A renormalized lower bound for a spin-½ chain with XXZ, ZXX and Z terms

Each site n ∈ ℤ has a spin ½, with Pauli matrices Xₙ, Yₙ, Zₙ, and

H = Σₙ [XₙXₙ₊₁Zₙ₊₂ + ZₙXₙ₊₁Xₙ₊₂ − 0.5 Zₙ].

Bound the ground-state energy per site, e, by consistent marginals that a matrix-product tensor compresses.

Bounds are rounded outwards (lower ones down, upper ones up). Gaps come from the printed numbers.

Take the matrix-product state with A(↑) = [[9, 0], [0, 0]] and A(↓) = [[0, −5], [5, 0]]. On the entries 11, 12, 22 of a symmetric M, its transfer map M → ΣAMAᵀ is [[81, 0, 25], [0, −25, 0], [25, 0, 0]], with leading eigenvalue (81 + √9061)/2 ≈ 88.09. Contracting with the fixed point [[0.779, 0], [0, 0.221]] (shown rounded) on both sides gives ⟨XₙXₙ₊₁Zₙ₊₂⟩ = −0.40518, ⟨ZₙXₙ₊₁Xₙ₊₂⟩ = −0.40518 and ⟨Zₙ⟩ = 0.70187, so e ≤ −1.1612. Bond dimension χ = 48 gives e ≤ −1.2487. The best product state found has −1.0758, which puts the correlation energy at about 0.1729. Gaps to −1.2487, in brackets below, are fractions of that.

Minimizing the energy over density matrices of a window whose left and right marginals agree gives e ≥ −2.036 on 3 sites (455%), −1.50001 on 4 (145%), −1.286 on 5 (22%), −1.284 on 6 (20%), −1.265 on 7 (9.4%) and −1.2505 on 8 (1.0%), the last in 14 s.

Beyond six sites, keep only ω = (1⊗W⊗1)ρ(1⊗W⊗1)ᵀ, of side 4χ², where W sends the inner spins to the product of their matrices: ↑↑ → [[81, 0], [0, 0]], ↑↓ → [[0, −45], [0, 0]], ↓↑ → [[0, 0], [45, 0]], ↓↓ → [[−25, 0], [0, −25]], and so on. If R and L multiply in one more spin's matrix on the right and on the left, the next length's ω′ ⪰ 0 has tr_right ω′ = (1⊗R)ω(1⊗R)ᵀ and tr_left ω′ = (L⊗1)ω(L⊗1)ᵀ. The state is also averaged over the rotation by π about z, which the six-site ρ must respect. The true state meets all these conditions whatever the tensor, so each entry below is a lower bound on e. A column ends when it stalls, closes the gap or grows costly.

sites | side of ρ | the tensor above | a χ = 3 tensor with energy −1.234 | a χ = 4 tensor with energy −1.2446
8 | 256 | −1.270 (12%), 0.2 s | −1.260 (6.5%), 0.4 s | −1.2521 (2.0%), 3 s
12 | 4096 | −1.270 (12%), 0.3 s | −1.260 (6.5%), 1 s | −1.2511 (1.4%), 15 s
16 | 65536 | not run | −1.260 (6.5%), 3 s | −1.2511 (1.4%), 31 s

With χ = 2, 3 or 4, compression by these tensors does no better than eight full sites. A random χ = 2 tensor gives −1.266 (10%) on 12 sites, which beats the tensor above there. Altogether −1.2505 ≤ e ≤ −1.2487. The lower bound comes from the uncompressed window of eight sites, and the upper from the state with χ = 48, by separate certificates that are not printed.

uncertified mean | optimum on 16 sites, χ = 4 | a trial state of large χ
XₙXₙ₊₁Zₙ₊₂ | −0.4740 | −0.4690
ZₙXₙ₊₁Xₙ₊₂ | −0.4740 | −0.4690
Zₙ | 0.6063 | 0.6216